Hydrogen in a lens-shaped cavity

Hard paraboloids keep an electron to r + z < 3 and r − z < 3, with H = −½∇² − 1/r, in atomic units. Enclose E, the lowest level with L_z = 2, in the 3D continuum.

Bounds are rounded outwards (lower ones down, upper ones up), as are the least and greatest ratios before they are added. Gaps come from the printed numbers.

The cavity runs from z = −1.5 to 1.5, so the free atom gives E ≥ −1/18. The ball of radius 1.5 about the nucleus fits inside, so a local-energy bound in it gives E ≤ 6.285. The ball of radius 3 contains the cavity, so a local-energy bound in it gives E ≥ 1.29280.

With ξ = r + z, η = r − z and ψ = (x + iy)² f(ξ)g(η), r(H − ε)ψ/ψ = α(ξ) + β(η) − 1, where
  αf = −ξf″ − 3f′ − ½εξf,
  βg = −ηg″ − 3g′ − ½εηg.
For positive f and g that vanish at the wall, min α + min β ≥ 1 proves E ≥ ε, and max α + max β ≤ 1 proves E ≤ ε, since (H − ε)ψ/ψ then has one sign (Barta). Put ξ = 3t in f and η = 3t in g, with derivatives in t from now on. When a quotient's numerator and denominator are expanded in t^j(1 − t)^(n − j), it is a weighted mean of the ratios of their coefficients.

At ε = 2.3:
  αf = −(1/3)t f″ − f′ − 3.45t f, and a finite α needs f″(1) = −3f′(1),
  f = (1 − t)(7 + 2t − 7t² + 2t³) = 7 − 5t − 9t² + 9t³ − 2t⁴,
  α = (5 + 4.85t − 22.9t² + 24.15t³ − 6.9t⁴)/(7 + 2t − 7t² + 2t³),
  with ratios 5/7 ≈ 0.714, 24.85/30 ≈ 0.828, 21.65/41 ≈ 0.528, 12.9/22 ≈ 0.586, 4.2/4 ≈ 1.050.
  βg = −(1/3)t g″ − g′ − 3.45t g, and a finite β needs g″(1) = −3g′(1),
  g = (1 − t)(7 + 2t − 7t² + 2t³) = 7 − 5t − 9t² + 9t³ − 2t⁴,
  β = (5 + 4.85t − 22.9t² + 24.15t³ − 6.9t⁴)/(7 + 2t − 7t² + 2t³),
  with ratios 5/7 ≈ 0.714, 24.85/30 ≈ 0.828, 21.65/41 ≈ 0.528, 12.9/22 ≈ 0.586, 4.2/4 ≈ 1.050.
Since 0.52 + 0.52 > 1, E ≥ 2.3.

At ε = 2.7:
  3αf = −t f″ − 3f′ − 12.15t f,
  f = (1 − t)(6 + 4t − 7t² + t⁴) = 6 − 2t − 11t² + 7t³ + t⁴ − t⁵,
  α = (6 + 21.1t − 59.6t² + 50.05t³ − 12.15t⁵)/[3(6 + 4t − 7t² + t⁴)],
  with ratios 6/18 ≈ 0.3333, 51.1/102 ≈ 0.5010, 84.8/207 ≈ 0.4097, 57.85/189 ≈ 0.3061, 35.7/78 ≈ 0.4577, 5.4/12 ≈ 0.4500.
  3βg = −t g″ − 3g′ − 12.15t g,
  g = (1 − t)(9 + 6t − 10t² − t³ + 2t⁴) = 9 − 3t − 16t² + 9t³ + 3t⁴ − 2t⁵,
  β = (9 + 27.65t − 70.9t² + 51.5t³ + 12.15t⁴ − 24.3t⁵)/[3(9 + 6t − 10t² − t³ + 2t⁴)],
  with ratios 9/27 ≈ 0.3333, 72.65/153 ≈ 0.4748, 129.7/312 ≈ 0.4157, 94.7/285 ≈ 0.3323, 58.05/117 ≈ 0.4962, 5.1/18 ≈ 0.2833.
Since 0.501 + 0.497 < 1, E ≤ 2.7.

Polynomials fitted to flatten α and β do better, and are checked exactly. Numerical solutions guide the fits and each ε. The ranges are taken at ε ≈ E, and gaps are relative to the rise 2.62 above the free level. Degree 2 gave no enclosure.
degree | range of α | range of β | lower | upper | relative gap | seconds
3 | 0.94 | 0.94 | 2.3 | 4.4 | 0.80 | 0.2
4 | 0.13 | 0.13 | 2.46 | 2.68 | 0.084 | 0.2
6 | 0.0035 | 0.0035 | 2.5646 | 2.5697 | 0.0019 | 0.2
8 | 4.1e-5 | 4.1e-5 | 2.567101 | 2.567162 | 2.3e-5 | 0.2
11 | 2.9e-8 | 2.9e-8 | 2.567131240 | 2.567131283 | 1.6e-8 | 0.2
α and β approach the separation constants 0.5000 and 0.5000 (uncertified).

Varying the limit on r + z:
limit on r + z | lower | upper
2.1 | 3.814284 | 3.814285
2.7 | 2.891675 | 2.891676
3 | 2.567131 | 2.567132
4.2 | 1.737570 | 1.737571